Stretching zero-point energy of methylstannane

Consider the 7 bonds of methylstannane (SMILES [CH3][SnH3]), leaving out all other motion: 1 is C–Sn (2.171 Å, a = 1.38 Å⁻¹); 2, 3 and 4 are C–H (1.100 Å, a = 1.93 Å⁻¹); 5, 6 and 7 are Sn–H (1.723 Å, a = 1.33 Å⁻¹). With Δrᵢ a bond's extension and aᵢ its Morse parameter, let xᵢ = aᵢΔrᵢ ∈ ℝ, pᵢ = −i∂/∂xᵢ and yᵢ = 1 − exp(−xᵢ). Wilson's kinetic matrix and B3LYP/def2-SVP force constants, rounded and without couplings under 0.4%, give symmetric matrices g and f. In cm⁻¹, H = p·gp + y·fy, with

p·gp = 2.94p₁² + 67.5(p₂² + p₃² + p₄²) + 29.8(p₅² + p₆² + p₇²) − 2.5(p₁p₂ + p₁p₃ + p₁p₄) − 0.18(p₁p₅ + p₁p₆ + p₁p₇) − 3.4(p₂p₃ + p₂p₄ + p₃p₄),
y·fy = 27500y₁² + 36400(y₂² + y₃² + y₄²) + 30100(y₅² + y₆² + y₇²) + 480(y₁y₅ + y₁y₆ + y₁y₇).

Bound its lowest eigenvalue E. All claims are about this model, not about experiment.

Bounds, including any figure marked "at least", are rounded outwards (lower ones down, upper ones up); within lower bounds, ε and d·η/2 are rounded up, and the bonds' energies down. The percentages below come from the printed numbers.

Uncoupled, each bond would be a Morse oscillator with energy √(gᵢᵢfᵢᵢ) − gᵢᵢ/4, in all 283.606 + 3·1550.607 + 3·939.640 = 7754.347. Since |2gᵢⱼpᵢpⱼ| ≤ ε(gᵢᵢpᵢ² + gⱼⱼpⱼ²) for ε = |gᵢⱼ|/√(gᵢᵢgⱼⱼ), and likewise for f, paying for the cross terms leaves the shares (0.703, 0.859, 0.859, 0.859, 0.99, 0.99, 0.99) of the gᵢᵢ and (0.973, 1, 1, 1, 0.991, 0.991, 0.991) of the fᵢᵢ. So E ≥ 234.64 + 3·1438.28 + 3·930.71 = 7341.61, and with one quantum in bond 1 the next level is at least 7807.81.

Completing a square with any vector field F(x) gives p·gp ≥ div F − F·g⁻¹F. Take F = N(y − η) for a matrix N with diagonal d, so that div F = Σdᵢ(1 − yᵢ), and put η = f⁻¹d/2. What remains is a quadratic form, and

E ≥ tr N − d·η/2 whenever f − Nᵀg⁻¹N ⪰ 0.

For N = diag(194.3, 1490.2, 1490.2, 1490.2, 945.7, 945.7, 945.7) that matrix has the pivots 14300, 2890, 2200, 173, 59.4, 45.4, 4.90, and E ≥ 7502 − 68.31. The choice N = √(gf) makes the matrix vanish. Its trace is half the sum of the harmonic frequencies 561.2, 1894.1, 1894.2, 1894.2, 3056.4, 3174.2, 3174.2, which before their rounding is at least 7824.194. It has d = (281.73, 1567.07, 1567.07, 1567.07, 947.08, 947.08, 947.08) and η = (0.00471, 0.0215, 0.0215, 0.0215, 0.0157, 0.0157, 0.0157), whose unrounded values give d·η/2 ≤ 73.559.

From above, take the product of exp(−bᵢ(1 − mᵢ)xᵢ + bᵢyᵢ), with b = (96.71, 23.22, 23.22, 23.22, 31.78, 31.78, 31.78) and means ⟨y⟩ = m = (0.00476, 0.0215, 0.0215, 0.0215, 0.0157, 0.0157, 0.0157). Its energy is 3840.23 (kinetic) + 3840.77 (variances) + 73.47 (m·fm). Ritz's method multiplies it by polynomials in y. Each distance below is to the best opposite bound, 7750.64724 or 7750.64809, relative to the anharmonic correction 73.559.

method | bound | distance | time
N diagonal | ≥ 7433.69 | 431% | 30 ms
N on bonds that meet (31 entries) | ≥ 7750.603 | 0.061% | 30 ms
N full (49 entries) | ≥ 7750.635 | 0.018% | 20 ms
degree 0 (1 function) | ≤ 7754.5 | 5.2% | 30 ms
degree 2 (36 functions) | ≤ 7750.722 | 0.10% | 40 ms
degree 4 (330 functions) | ≤ 7750.6486 | 0.0018% | 60 ms
degree 6 (1716 functions) | ≤ 7750.64809 | 0.0012% | 100 ms

Temple's inequality, with the variance 0.04832 at degree 6 and the next level's bound 7807.81, gives E ≥ 7750.64724. That beats the full N. So 7750.64724 ≤ E ≤ 7750.64809 for methylstannane, and the uncoupled value is too high by at least 3.6.

Forcing some entries of N to zero, and maximizing its trace again, shows what the 5 kinds of pair with the largest |NᵢⱼNⱼᵢ| are worth; the loss is the fall in the lower bound. Couplings are relative to the geometric mean of the diagonal, and the correlation of the y's is the Ritz state's.

pairs | bonds | in g | in f | correlation | loss
(1,2) (1,3) (1,4) | C–Sn, C–H | −0.089 | 0 | −0.033 | 110
(2,3) (2,4) (3,4) | C–H, C–H | −0.025 | 0 | −0.013 | 120
(1,5) (1,6) (1,7) | C–Sn, Sn–H | −0.010 | 0.008 | −0.008 | 0.40
(2,6) (3,5) (4,7) | C–H, Sn–H | 0 | 0 | 3×10⁻⁵ | <0.3
(2,5) (2,7) (3,6) (3,7) (4,5) (4,6) | C–H, Sn–H | 0 | 0 | 3×10⁻⁵ | <0.3

For other masses, recalculate the full N, and the Ritz value at degree 6 with b and m adapted to the new g. A deuteron on bond 2 makes g₂₂ = 36.37 and 7340.441 ≤ E ≤ 7340.457. A deuteron on bond 5 makes g₅₅ = 15.02 and 7479.602 ≤ E ≤ 7479.616. In this model deuterium therefore prefers bond 2 (C–H), by at least 130 cm⁻¹.

Gaps and ratios use the printed bounds unless stated. Intermediate decimals and uncertified values are each rounded from full precision. The final lower bound is from Temple's inequality.